Is there a gap in a qutrit chain with the moves 01 ↔ 10 and 12 ↔ 21?

Each site of an infinite chain has the states |0⟩, |1⟩, |2⟩, and H = Σhᵢ, where hᵢ acts on 2 consecutive sites as 2P₁ + 2P₂ + P₃, with orthogonal projectors on
P₁: |01⟩ − 3|10⟩
P₂: |12⟩ − 2|21⟩
P₃: |20⟩
Bound Δ, the infimum of the positive spectrum over all finite defects and domain walls between zero-energy states.

All bounds are rounded outwards (lower ones down, upper ones up). The percentage after “at least” comes from the printed bounds, and is rounded down.

The moves conserve the counts N(1) and N(2). Up to period 3, the repeating patterns on which no term acts are 0, 1 and 2.

Upper bounds. H maps a finite defect in such patterns only to other shapes and positions of it, and any positive level among these is at least Δ (z is the Bloch phase per step, tried at ±1). A search of hundreds of defects for low levels gave these examples:
- …000 1 000… only hops, in steps of 1. On it 5H = 10 − 3z − 3z⁻¹. At z = 1 this is 4/5.
- …111 2 111… only hops, in steps of 1. On it 5H = 10 − 4z − 4z⁻¹. At z = 1 this is 2/5.

On 3 sites, h₁+h₂ splits the strings on which it acts into connected classes:
001 010 100 (and 1 more with this spectrum): [[1,−3,0], [−3,10,−3], [0,−3,9]]/5, eigenvalues 0, 7/5, 13/5
012 021 102: [[3,−4,−3], [−4,8,0], [−3,0,9]]/5, characteristic polynomial x(25x² − 100x + 98), eigenvalues 0, (10 − √2)/5, (10 + √2)/5
020 (and 3 more with this spectrum): 1
112 121 211 (and 1 more with this spectrum): [[2,−4,0], [−4,10,−4], [0,−4,8]]/5, eigenvalues 0, 6/5, 14/5
120 201 210: [[7,0,−4], [0,6,−3], [−4,−3,17]]/5, characteristic polynomial 25x³ − 150x² + 238x − 111, eigenvalues 0.903, 1.29, 3.80

Lower bounds. Let εₘ be the least nonzero level of m consecutive terms with open ends. Terms more than 1 apart commute, so their products are ≥ 0, and ‖h‖ ≤ 2. Squaring the block and adding its translates, as Knabe did, then gives Δ ≥ (mεₘ − 2)/(m − 1). Gosset and Mozgunov's weights j(m + 1 − j) on the terms give (25/21)(ε₄ − 2/5) at m = 4. A semidefinite program also finds a γ for which H² − γH splits into positive m-term pieces and positive distant products, so Δ ≥ γ.
m | largest matrix | εₘ ≥ | in the class of | Knabe | Gosset–Mozgunov | unknowns in the program | γ | seconds
2 | 3 | 0.9026 | 120 | none | none | 3 | 0.399999 | 0.04
3 | 6 | 0.8583 | 1120 | 0.287 | 0.358 | – | not run | 0.02
4 | 10 | 0.7055 | 11112 | 0.274 | 0.363 | – | not run | 0.04
5 | 20 | 0.6143 | 111112 | 0.267 | 0.359 | – | not run | 0.09
6 | 35 | 0.5584 | 1111112 | 0.270 | 0.356 | – | not run | 0.2
7 | 70 | 0.5217 | 11111112 | 0.275 | 0.355 | – | not run | 1

A short certificate, checked exactly, is M = {h₁,h₂} + ΣᵢΣ_P aᵢ(P) g(P) Pᵢ ≥ 0, where h = Σg(P) P:
projector | g | a₁, a₂ | g − Σa
P₁ | 2 | 1/2, 11/10 | 2/5
P₂ | 2 | 4/5, 4/5 | 2/5
P₃ | 1 | 1/2, 1/10 | 2/5
The anticommutators have total weight 1 at distance 1, as in H², and farther terms commute and have products ≥ 0. So the translates of M add up to at most H² − (2/5)H, and Δ ≥ 2/5. On each class of connected states on which a term acts, M is
001 010 100 (and 1 more with this spectrum): [[11,−39,18], [−39,140,−69], [18,−69,45]]/50, characteristic polynomial x(2500x² − 9800x + 1729), eigenvalues 0, (98 − 15√35)/50, (98 + 15√35)/50
012 021 102: [[29,−40,−27], [−40,64,24], [−27,24,45]]/50, characteristic polynomial x(625x² − 1725x + 784), eigenvalues 0, (69 − 5√65)/50, (69 + 5√65)/50
020 (and 1 more with this spectrum): 1/10
112 121 211 (and 1 more with this spectrum): [[8,−24,16], [−24,72,−48], [16,−48,32]]/25, eigenvalues 0 (×2), 112/25
120 201 210: [[61,24,−144], [24,56,−111], [−144,−111,451]]/50, characteristic polynomial 5000x³ − 56800x² + 45100x − 5411, eigenvalues 0.147, 0.702, 10.5
200 (and 1 more with this spectrum): 1/2

The certificate meets the last defect's level, so Δ = 2/5 exactly. The level ε₇ exceeds Δ by at least 30%.